A particle in a wavy disc with the harmonics 1 and 4

A hard wall follows (ρ cos t, ρ sin t), with ρ = 1 + 0.4 cos t − 0.1 cos 4t. Bound the lowest eigenvalue λ of the continuum −∇² inside.

Bounds, including those on the sums u and v, are rounded outwards (lower ones down, upper ones up). Percentages come from the printed bounds.

The area is 1.085π, so Faber–Krahn gives λ ≥ 5.330. In polar coordinates, these two sums solve −∇²ψ = k²ψ exactly, for k = 2.31 and 2.41:

u = J₀(2.31r) + J₁(2.31r) cos θ + 0.11 J₂(2.31r) cos 2θ + 0.5 J₃(2.31r) cos 3θ − 3.5 J₄(2.31r) cos 4θ + 7.2 J₅(2.31r) cos 5θ − 11 J₆(2.31r) cos 6θ
v = J₀(2.41r) + 1.3 J₁(2.41r) cos θ − 0.01 J₂(2.41r) cos 2θ + 0.83 J₃(2.41r) cos 3θ − 3.8 J₄(2.41r) cos 4θ + 7.1 J₅(2.41r) cos 5θ − 10 J₆(2.41r) cos 6θ

Along the part of the wall that symmetry doesn't repeat, with each term rounded to three decimals and left out if that gives zero:

t | r | u on the wall | v on the wall
0° | 1.300 | −0.261 + 0.338 + 0.053 + 0.155 − 0.464 + 0.311 − 0.126 = 0.006 | −0.302 + 0.374 − 0.005 + 0.276 − 0.571 + 0.366 − 0.143 = −0.005
15° | 1.336 | −0.288 + 0.296 + 0.046 + 0.115 − 0.252 + 0.090 = 0.007 | −0.325 + 0.318 − 0.004 + 0.203 − 0.309 + 0.106 = −0.011
30° | 1.396 | −0.327 + 0.217 + 0.027 + 0.286 − 0.362 + 0.184 = 0.025 | −0.358 + 0.218 − 0.002 + 0.350 − 0.424 + 0.208 = −0.008
45° | 1.383 | −0.319 + 0.186 − 0.121 + 0.556 − 0.284 = 0.018 | −0.351 + 0.190 − 0.213 + 0.681 − 0.333 = −0.026
60° | 1.250 | −0.220 + 0.190 − 0.027 − 0.144 + 0.206 + 0.132 − 0.102 = 0.035 | −0.264 + 0.217 + 0.002 − 0.258 + 0.254 + 0.155 − 0.116 = −0.010
75° | 1.054 | −0.015 + 0.133 − 0.042 − 0.072 − 0.118 + 0.120 = 0.006 | −0.068 + 0.164 + 0.004 − 0.131 − 0.148 + 0.143 = −0.036
90° | 0.900 | 0.179 − 0.041 − 0.137 + 0.016 = 0.017 | 0.128 + 0.004 − 0.172 + 0.019 = −0.021
105° | 0.846 | 0.250 − 0.150 − 0.033 + 0.043 − 0.055 − 0.044 = 0.011 | 0.201 − 0.193 + 0.003 + 0.079 − 0.069 − 0.053 = −0.032
120° | 0.850 | 0.245 − 0.289 − 0.019 + 0.062 + 0.056 − 0.023 − 0.012 = 0.020 | 0.196 − 0.373 + 0.002 + 0.114 + 0.070 − 0.028 − 0.014 = −0.033
135° | 0.817 | 0.289 − 0.411 + 0.039 + 0.097 + 0.027 = 0.041 | 0.242 − 0.532 + 0.073 + 0.122 + 0.033 = −0.062
150° | 0.704 | 0.441 − 0.496 + 0.014 + 0.028 + 0.016 + 0.004 = 0.007 | 0.400 − 0.650 − 0.001 + 0.035 + 0.020 + 0.005 = −0.191
165° | 0.564 | 0.619 − 0.505 + 0.017 − 0.015 − 0.012 − 0.002 = 0.102 | 0.589 − 0.671 − 0.002 − 0.027 − 0.015 − 0.002 = −0.128
180° | 0.500 | 0.693 − 0.486 + 0.016 − 0.015 − 0.015 − 0.004 − 0.001 = 0.188 | 0.669 − 0.649 − 0.002 − 0.028 − 0.019 − 0.004 − 0.001 = −0.034

A fine grid with a bound on the second derivative proves u ≥ 0.0045 and v ≤ −0.0046 on the whole wall. As v(0) = 1, a nodal domain of v lies inside, so λ ≤ 2.41² = 5.8081. If u were negative somewhere inside, that nodal domain would have the level 2.31², and so by Faber–Krahn an area of at least 1.083π. For r ≤ 0.1, |Jₘ(x)| ≤ (x/2)ᵐ/m! gives u ≥ J₀(0.231) − 0.117 > 0. The remaining area 1.075π is too small. So u is positive, and by Barta λ ≥ 2.31² = 5.3361. Linear programs for the coefficients, which must leave a margin for the gaps in the grid, give:

highest order | lower | upper | gap/upper | time
0 | 2.93 | none found | – | 0.1 s
1 | 4.48 | 7.15 | 37% | 0.3 s
2 | 4.50 | 6.50 | 31% | 0.3 s
4 | 5.06 | 5.95 | 15% | 0.5 s
7 | 5.40 | 5.69 | 5.1% | 0.8 s
11 | 5.44 | 5.66 | 3.9% | 0.9 s
17 | 5.47 | 5.63 | 2.8% | 1.4 s

The best lower bound, 5.47, beats Faber–Krahn by 2.6%.